Three neutrons in the 0i13/2 shell with a Gaussian force: bounds on the lowest I = 13/2 level

Three neutrons occupy one j = 13/2 orbit, a finite basis of 14 states, as in the simplest model of ¹⁸⁵Pb on a ¹⁸²Pb core. In MeV,
H = −2 n₀ − 0.84 n₂ − 0.44 n₄ − 0.31 n₆ − 0.25 n₈ − 0.21 n₁₀ − 0.16 n₁₂,
where n_J counts the pairs of angular momentum J = 0, 2, …, 12. The pair energies come, scaled and rounded, from an attraction ∝ exp(−r²/μ²) that is the same in all partial waves, with μ = 0.5 in units of the oscillator length. Bound E, the lowest of the two levels with total spin I = 13/2.

Bounds are rounded outwards (lower ones down, upper ones up), and the certificate's collected terms down. Gaps and percentages come from the printed numbers.

⟨H⟩ depends only on the mean n_J ≥ 0, so minimizing it under any conditions that every state obeys bounds E from below. There are 3·2/2 = 3 pairs, so E ≥ 3·(−2) = −6. Written as a sum over pairs, I² fixes X = 6 n₂ + 20 n₄ + 42 n₆ + 72 n₈ + 110 n₁₀ + 156 n₁₂ at I(I + 1) + 3·1·j(j + 1) = 195/4 + 585/4 = 195. These sum rules give −3.700, at n₀ = 7/4 and n₁₂ = 5/4.

The square of the rank-k multipole operator (k = 2, …, 13) can't be negative. Recoupled into pairs, it is G_k = 3 + 2 Σ R_k(J) n_J ≥ 0, with R_k(J) = −14{13/2 13/2 J; 13/2 13/2 k} (a 6j symbol). With v particles unpaired (the seniority), the quasi-spin Casimir gives n₀ = (3 − v)(13 − v)/28. The levels divide into 1 with v = 1 and 1 with v = 3, so n₀ ≤ 6/7.

Of these 13 inequalities the minimum violates seven. Each step imposes the violated one that raises the bound most. Only the closest runners-up are named, and bounds come from the unrounded minima.
1. Imposing n₀ ≤ 6/7 gives E ≥ −2.689, at n₀ = 6/7, n₂ = 13/14 and n₁₂ = 17/14. In its place, G₃ (which was −1.4) would give −3.102, G₁₃ (which was −0.50) would give −3.283 and G₅ (which was −1.5) would give −3.291.
2. G₃ = 3 − (48620 n₀ + 31603 n₂ + 2105 n₄ − 19994 n₆ − 16654 n₈ + 10725 n₁₀ + 17303 n₁₂)/24310 is −11/14 there. Imposing G₃ ≥ 0 gives E ≥ −2.557, at n₀ = 6/7, n₂ ≈ 0.674, n₈ ≈ 0.455 and n₁₂ ≈ 1.01. In its place, G₅ (which was −0.079) would give −2.680.
3. G₅ = 3 − (184756 n₀ + 39083 n₂ − 81415 n₄ − 2886 n₆ + 64614 n₈ − 60159 n₁₀ + 73931 n₁₂)/92378 is −0.13 there. Imposing G₅ ≥ 0 gives E ≥ −2.550, at n₀ = 6/7, n₂ ≈ 0.651, n₆ ≈ 0.192, n₈ ≈ 0.234 and n₁₂ ≈ 1.06.
Now all 13 hold. For a certificate, subtract the conditions with rounded multipliers, collect terms, and give all 3 pairs the lowest coefficient:
H ≥ H − 0.94 (6/7 − n₀) − 0.17 G₃ − 0.049 G₅ − 0.004 (X − 195)
≥ −0.6828 − 0.6220 n₀ − 0.6223 n₂ − 0.5485 n₄ − 0.6194 n₆ − 0.6202 n₈ − 0.6070 n₁₀ − 0.6238 n₁₂
≥ −0.6828 − 3·0.6238 ≥ −2.555. The unrounded certificate, which isn't printed, proves the stronger −2.550.
Leaving out one group at a time, the linear program falls to −2.964 without seniority and to −2.689 without the odd-rank G_k, and can spare the even-rank G_k.

Trial states in this sector bound E from above. The one of seniority 1, with n_J ≈ 0.86, 0.12, 0.21, 0.31, 0.40, 0.50, 0.60, gives E ≤ −2.305. One of greatest G₂, with n_J ≈ 0.57, 0.0009, 0.99, 0.40, 0.03, 0.01, 0.99, gives E ≤ −1.877. The best I = 13/2 vector in 14 determinants (5 ms), with n_J ≈ 0.86, 0.13, 0.19, 0.30, 0.42, 0.53, 0.57, gives E ≤ −2.306. The best vector's excess of 0.249 MeV over −2.555 comes from the certificate's terms (multiplier times value in the unrounded state), led by 0.17·1.00 for G₃ (68%), 0.049·1.00 for G₅ (20%), 0.0753·0.193 for n₄ (6%) and 0.0168·0.526 for n₁₀ (4%).

For O of the form a†a†a† (T1) or a†a†a (T2), the three-body terms of O†O + OO† ≥ 0 cancel, which leaves 34 matrix conditions on the n_J, of size ≤ 7. Step 3 violates ten, above all T2 at rank 7/2. That one implies −71 n₀ − 7 n₂ + 181 n₄ + 94 n₆ + 11 n₈ + 150 n₁₀ − 21 n₁₂ ≥ 0, where step 3 has −67, and this cut alone gives −2.517. With all 34, a minimum (uncertified) has n_J ≈ 0.86, 0.51, 0.00, 0.14, 0.28, 0.51, 0.70.
conditions | E ≥ | gap | time
sum rules | −3.700 | 98% | <1 ms
linear program | −2.550 | 17% | 1 ms
+ T1 | −2.550 | 17% | 20 ms
+ T2 | −2.476 | 12% | 60 ms
Gaps to the upper bound are shares of the 1.421 MeV of binding below −0.885, the mean energy of all states. So −2.476 ≤ E ≤ −2.306 MeV, with the lower bound from the T2 row, whose own certificate isn't printed.

Nearby spins have these numbers of levels, two lower bounds and upper bound.
I | levels | linear program | + T1, T2 | E ≤
5/2 | 1 | −1.84 | −1.69 | −0.94
7/2 | 1 | −1.82 | −1.67 | −1.01
9/2 | 2 | −1.78 | −1.64 | −1.30
11/2 | 2 | −1.74 | −1.61 | −1.51
13/2 | 2 | −2.55 | −2.48 | −2.30
15/2 | 2 | −1.63 | −1.51 | −1.20
17/2 | 2 | −1.56 | −1.44 | −1.24
19/2 | 1 | −1.49 | −1.37 | −0.83
The ground state lies at or below −2.30. Run on all 15 possible spins, listed or not, the linear program proves that it has I = 13/2, the least bound among the rest being −1.86 at I = 3/2.